Grand potential of free fermions on a two-dimensional net with coordination 3 and 5 at T = 1/2

The infinite net has sites A, B, C and D in each cell (r₁,r₂). The bonds are A–B, A–B(−1,0), A–C, A–D, A–D(0,−1), B–C, B–D(1,0), B–D(0,−1), C–D and their translates, where a bare letter means cell 0. Spinless fermions hop with the one-particle matrix h, whose elements are −1 on every bond, at zero chemical potential. With Boltzmann's constant 1, bound W = −T ln 2 − Ω, where Ω is the grand potential per site.

Bounds are rounded outwards (lower ones down, upper ones up), and the gaps between them come from the printed numbers.

Over h's eigenvalues ε, Ω = ⟨ε⟩/2 − T⟨ln 2cosh(ε/2T)⟩. So W is the mean of g(x) = (1/2) ln cosh(√x) over the spectrum of x = h². As a sum of T ln(1 + x/ν²) over Matsubara frequencies ν, g has derivatives of alternating sign. The largest absolute row sum of h is 5, so x ≤ 25.

Summing the squares in a row of hᵏ gives the diagonal of h²ᵏ.
At A, h²: 5×1² = 5; h⁴: 5² + 3×2² + 12×1² = 49; h⁶: 4×10² + 9² + 8² + 6×3² + 11×2² + 10×1² = 653; h⁸: 49² + 2×33² + 28² + 2×25² + 4×18² + 4×17² + 2×15² + 2×8² + 4×7² + 5×6² + 4×5² + 3×4² + 2×3² + 22×1² = 10207.
At B and D, h²: 5×1² = 5; h⁴: 5² + 3×2² + 12×1² = 49; h⁶: 4×10² + 9² + 6² + 3×4² + 4×3² + 7×2² + 14×1² = 643; h⁸: 49² + 33² + 28² + 25² + 24² + 2×23² + 20² + 19² + 2×18² + 2×17² + 3×16² + 2×9² + 3×7² + 4×6² + 5×5² + 2×4² + 3×3² + 8×2² + 14×1² = 9971.
At C, h²: 3×1² = 3; h⁴: 3² + 3×2² + 6×1² = 27; h⁶: 3×9² + 4² + 2×3² + 13×2² + 6×1² = 335; h⁸: 28² + 27² + 2×24² + 2×20² + 2×16² + 2×15² + 2×7² + 6² + 10×5² + 5×4² + 2×3² + 4×2² + 12×1² = 4937.

For k = 0, 1, …, the moments mₖ = ⟨xᵏ⟩ begin 1, 9/2, 87/2, 1137/2, 17543/2, 296819/2, 5296623/2, 97714885/2. The means of (25 − x)xᵏ begin 41/2, 69, 519, 5441, 70878, 1061926.

A Gauss, Radau or Lobatto rule replaces the spectrum by a few weighted nodes with the same moments up to order K, fixing none, one or both ends of x's range as nodes. The others are the roots of a polynomial that is orthogonal under the weight which vanishes at those ends. The rule integrates a Hermite interpolant of g, whose remainder has one sign, so rules with a node at 0 give lower bounds and the others upper bounds.
K = 1: Lobatto gives (41/50) g(0) + (9/50) g(25), so W ≥ 0.387.
   Gauss gives g(9/2), so W ≤ 0.722.
K = 2: Radau gives (31/58) g(0) + (27/58) g(29/3), so W ≥ 0.562.
   Radau gives 0.9476 g(138/41) + (93/1774) g(25) ≈ 0.553 + 0.113, so W ≤ 0.666.
K = 3: Lobatto gives 0.4531 g(0) + 0.5248 g(173/23) + (37/1675) g(25) ≈ 0 + 0.5389 + 0.0476, so W ≥ 0.586.
   Gauss, from the roots of 31x² − 497x + 888, gives 0.7946 g(2.048) + 0.2054 g(13.98) ≈ 0.3153 + 0.3129, so W ≤ 0.629.
K = 4: Radau, from the roots of 111x² − 2457x + 9728, gives (875/2432) g(0) + 0.5391 g(5.164) + 0.10112 g(16.971) ≈ 0 + 0.4285 + 0.1733, so W ≥ 0.601.
   Radau, from the roots of 11757x² − 151459x + 212136, gives 0.7162 g(1.599) + 0.2727 g(11.28) + 0.01113 g(25) ≈ 0.232 + 0.364 + 0.024, so W ≤ 0.620.
K = 5: Lobatto, from the roots of 106068x² − 2066703x + 7181201, gives 0.3323 g(0) + 0.5308 g(4.526) + 0.1319 g(14.96) + 0.004977 g(25) ≈ 0 + 0.3844 + 0.2094 + 0.0107, so W ≥ 0.6045.
   Gauss, from the roots of 84000x³ − 2238261x² + 13436507x − 10853928, gives 0.566251 g(0.953962) + 0.365105 g(7.40812) + 0.068644 g(18.284) ≈ 0.11783 + 0.37112 + 0.12298, so W ≤ 0.6120.

Gaps are relative to the last row's midpoint, W ≈ 0.609, and some odd K are skipped.
K | W ≥ | W ≤ | gap/W
6 | 0.6071 | 0.6106 | 0.57%
7 | 0.6077 | 0.6094 | 0.28%
8 | 0.60839 | 0.60909 | 0.11%
10 | 0.60865 | 0.60881 | 0.026%
12 | 0.608713 | 0.608748 | 0.0057%
14 | 0.6087249 | 0.6087330 | 0.0013%
16 | 0.6087279 | 0.6087298 | 0.00031%
18 | 0.60872860 | 0.60872905 | 7.4×10⁻⁵%
These rules and 20 exact moments took 0.2 s. The high-temperature series begins 9/8 − 29/16 + 379/60 − 298231/10080 ≈ −23.96, with growing terms. At K = 8, knowing only x ≤ 50 gives W ≤ 0.60921, and having no ceiling W ≤ 0.60932, which multiply the gap by 1.2 and 1.3.

Now reverse the hopping's sign on the A–D(0,−1) bonds.
At A, h²: 5×1² = 5; h⁴: 5² + 2×2² + 12×1² = 45; h⁶: 3×10² + 8² + 7² + 4² + 4×2² + 16×1² = 461.
At B, h²: 5×1² = 5; h⁴: 5² + 2×2² + 12×1² = 45; h⁶: 3×10² + 8² + 7² + 3² + 5×2² + 17×1² = 459.
At C, h²: 3×1² = 3; h⁴: 3² + 2×2² + 6×1² = 23; h⁶: 9² + 2×7² + 4² + 3² + 6×2² + 7×1² = 235.
At D, h²: 5×1² = 5; h⁴: 5² + 2×2² + 12×1² = 45; h⁶: 2×10² + 9² + 2×8² + 5×2² + 18×1² = 447.
The moments become 1, 9/2, 79/2, 801/2, 8695/2, 98799/2, …, first differing at m₂. With the same K for both models, it takes K = 9 to prove that this lowers Ω, by W ≥ 0.60892 against the old bound, W ≤ 0.60886.